An entropy bound for a polygonal well

(a) A particle in the plane has H = −∇² + N (ħ²/2m = 1), where N = max[|−3x − 2y|, |3x − 2y|]. Enclose its lowest energy E₀.
(b) As in (a), with N = max[|2y − 3x|, |−6x − y|, |−3x − 2y|].

Bounds are rounded outwards (lower ones down, upper ones up). Percentage gaps come from the rounded numbers as printed.

(a) Cut the polygon N ≤ 1 into triangles from the origin, which come in opposite pairs. Half of the polygon's sides are
  −3x − 2y = 1 from (−1/3, 0) to (0, −1/2): area 1/12, |∇N|² = 13
  3x − 2y = 1 from (0, −1/2) to (1/3, 0): area 1/12, |∇N|² = 13
So its area is A = 2(1/12 + 1/12) = 1/3, and |∇N|² has the mean μ = 2(13/12 + 13/12)/(1/3) = 13.

The logarithmic Sobolev inequality and Gibbs's principle give βE₀ ≥ 2 + ln(πβ/Z) for every β > 0, where Z = ∫exp(−βN) = 2A/β². The best β makes the right side 3. The logarithmic Sobolev bound is E₀ ≥ 3(π/(2eA))^(1/3) = 3(3π/(2e))^(1/3) > 3.60.

The state exp(−aN²/2) has the energy μa + √(π/(4a)). The best width of the trial state gives E₀ ≤ 3(πμ/16)^(1/3) = 3(13π/16)^(1/3) < 4.10.

So 3.60 ≤ E₀ ≤ 4.10, a gap of 12% of the upper bound. A grid gives about 3.74 (uncertified).

(b) Half of the polygon's sides are
  2y − 3x = 1 from (0, 1/2) to (−1/5, 1/5): area 1/20, |∇N|² = 13
  −6x − y = 1 from (−1/5, 1/5) to (−1/9, −1/3): area 2/45, |∇N|² = 37
  −3x − 2y = 1 from (−1/9, −1/3) to (0, −1/2): area 1/36, |∇N|² = 13
So its area is A = 2(1/20 + 2/45 + 1/36) = 11/45, and |∇N|² has the mean μ = 2(13/20 + 74/45 + 13/36)/(11/45) = 239/11.

The logarithmic Sobolev bound is E₀ ≥ 3(π/(2eA))^(1/3) = 3(45π/(22e))^(1/3) > 3.99.

The best width of the trial state gives E₀ ≤ 3(πμ/16)^(1/3) = 3(239π/176)^(1/3) < 4.87.

So 3.99 ≤ E₀ ≤ 4.87, a gap of 18% of the upper bound. A grid gives about 4.36 (uncertified).